A semiclassical series with a proved remainder for a deep well in hyperbolic space

A particle in two-dimensional hyperbolic space of curvature −1 has H = −∇² + V with V = g²F² and F = cosh⁴r tanh r (ħ²/2m = 1), where r is the distance from a fixed point. E₀ is its lowest energy. Enclose E₀ for every g > 0.

Bounds are rounded outwards (lower ones down, upper ones up). Percentage gaps come from the rounded numbers as printed.

The ground state has no node, so work among radial states. Here ∇²ψ = ψ″ + ψ′ coth r, with weight sinh r. Put y = sech²r ∈ (0, 1], so that y′ = −2y tanh r, tanh²r = 1 − y.

If exp(−∫W) decays, E₀ lies between the extremes of the local energy U = V + div W − W², where div W = W′ + W coth r. With W = gF + W₁, U = g(div F − 2FW₁) + A, where A = div W₁ − W₁². F grows while the corrections stay bounded, so the decay is assured.

Here div F = 5/y² − 3/y, which is 2 where F = 0. W₁ = ((5 + 2y)/2) tanh r makes the bracket equal to that everywhere, and A = (−15 + 11y + 28y² + 4y³)/4. Now
  A + 15/4 = 11y/4 + 7y² + y³ ≥ 0
  7 − A = 43/4 − 11y/4 − 7y² − y³ = (1 − y)(43/4 + 8y + y²) ≥ 0
so 2g − 15/4 ≤ E₀ ≤ 2g + 7.

Next add W₂/g, with W₂ = (A − 7)/(2F) = −(y²(43 + 32y + 4y²)/8) tanh r. Then U = 2g + 7 + B/g − W₂²/g², where B = div W₂ − 2W₁W₂ = −y²(−172 + 12y + 179y² + 56y³ + 4y⁴)/4. Now
  B + 79/4 = 79/4 + 43y² − 3y³ − 179y⁴/4 − 14y⁵ − y⁶ = (1 − y)(79/4 + 79y/4 + 251y²/4 + 239y³/4 + 15y⁴ + y⁵) ≥ 0
  6592/729 − B = (y − 2/3)²(488/81 + 2228y/27 + 259y²/4 + 46y³/3 + y⁴) + (290/9)(y − 4/9)² ≥ 0
  53/8 − W₂² = y(y − 5/6)²(35045/1458 + 27547y/648 + 10921y²/162 + 25477y³/432 + 1159y⁴/48 + 25y⁵/6 + y⁶/4) + (737575/69984)(y − 430/543)² + 56518/3562623 ≥ 0
so 2g + 7 − 79/(4g) − 53/(8g²) ≤ E₀ ≤ 2g + 7 + 6592/(729g).

The earlier formula gives the better upper bound at g = 8, 32 and 128. At three couplings, the best bounds on E₀ and their gap as a share of the energy itself are
g | lower | upper | numerical (uncertified) | gap
8 | 20.42 | 23.00 | 21.70 | 12%
32 | 70.37 | 71.00 | 70.51 | 0.89%
128 | 262.845 | 263.000 | 262.856 | 0.059%